Is there a gap in a four-state chain with the moves 01 ↔ 10, 02 ↔ 20 and 03 ↔ 30?

Each site of an infinite chain has the states |0⟩, |1⟩, |2⟩, |3⟩, and H = Σhᵢ, where hᵢ acts on 2 consecutive sites as P₁ + P₂ + P₃ + 2P₄, with orthogonal projectors on
P₁: |01⟩ − |10⟩
P₂: 3|02⟩ − |20⟩
P₃: |03⟩ − |30⟩
P₄: the span of |21⟩, |22⟩
Bound Δ, the infimum of the positive spectrum over all finite defects and domain walls between zero-energy states.

Lower bounds on the levels εₘ are rounded down.

The moves conserve the counts N(1), N(2) and N(3). Up to period 3, the repeating patterns on which no term acts are 0, 1, 3, 13, 23, 113, 123, 133 and 233.

On 3 sites, h₁+h₂ splits the strings on which it acts into connected classes:
001 010 100 (and 5 more with this spectrum): [[1,−1,0], [−1,2,−1], [0,−1,1]]/2, eigenvalues 0, 1/2, 3/2
002 020 200: [[9,−3,0], [−3,10,−3], [0,−3,1]]/10, eigenvalues 0, 7/10, 13/10
012 102 120 (and 1 more with this spectrum): [[5,−5,0], [−5,14,−3], [0,−3,1]]/10, characteristic polynomial x(20x² − 40x + 11), eigenvalues 0, (10 − 3√5)/10, (10 + 3√5)/10
021 201 210: [[29,−3,0], [−3,6,−5], [0,−5,25]]/10, characteristic polynomial 20x³ − 120x² + 203x − 68, eigenvalues 0.442, 2.61, 2.95
022 202 220: [[29,−3,0], [−3,10,−3], [0,−3,21]]/10, characteristic polynomial 100x³ − 600x² + 1091x − 564, eigenvalues 0.882, 2.17, 2.95
023 203 230: [[9,−3,0], [−3,6,−5], [0,−5,5]]/10, characteristic polynomial x(20x² − 40x + 19), eigenvalues 0, (10 − √5)/10, (10 + √5)/10
121 (and 7 more with this spectrum): 2
221 (and 1 more with this spectrum): 4

Lower bounds. Let εₘ be the least nonzero level of m consecutive terms with open ends. Terms more than 1 apart commute, so their products are ≥ 0, and ‖h‖ ≤ 2. Squaring the block and adding its translates, as Knabe did, then gives Δ ≥ (mεₘ − 2)/(m − 1), which no length below makes positive. A semidefinite program also looks for a γ for which H² − γH splits into positive m-term pieces and positive distant products, so Δ ≥ γ.
m | largest matrix | εₘ ≥ | in the class of | unknowns in the program | γ | seconds
2 | 3 | 0.3291 | 012 | 5 | fails (≈ −0.11) | 0.03
3 | 6 | 0.1633 | 0112 | 52 | fails (≈ −0.0021) | 0.1
4 | 10 | 0.0992 | 01112 | 407 | none | 0.4
5 | 20 | 0.0611 | 000021 | – | not run | 0.2

Upper bounds. H maps a finite defect in such patterns only to other shapes and positions of it, and any positive level among these is at least Δ (z is the Bloch phase per step, tried at ±1). A search of hundreds of defects for low levels gave these examples:
- …000 2 000… only hops, in steps of 1. On it 10H = 10 − 3z − 3z⁻¹. At z = 1 this is 2/5.
- …000 1 000… only hops, in steps of 1. On it 2H = 2 − z − z⁻¹. Its rank is 0 at z = 1 but 1 at z = −1. So a band rises continuously from zero, as about 0.50 times the squared change in wave number.

Hence Δ = 0, and no block of any length could give a positive bound.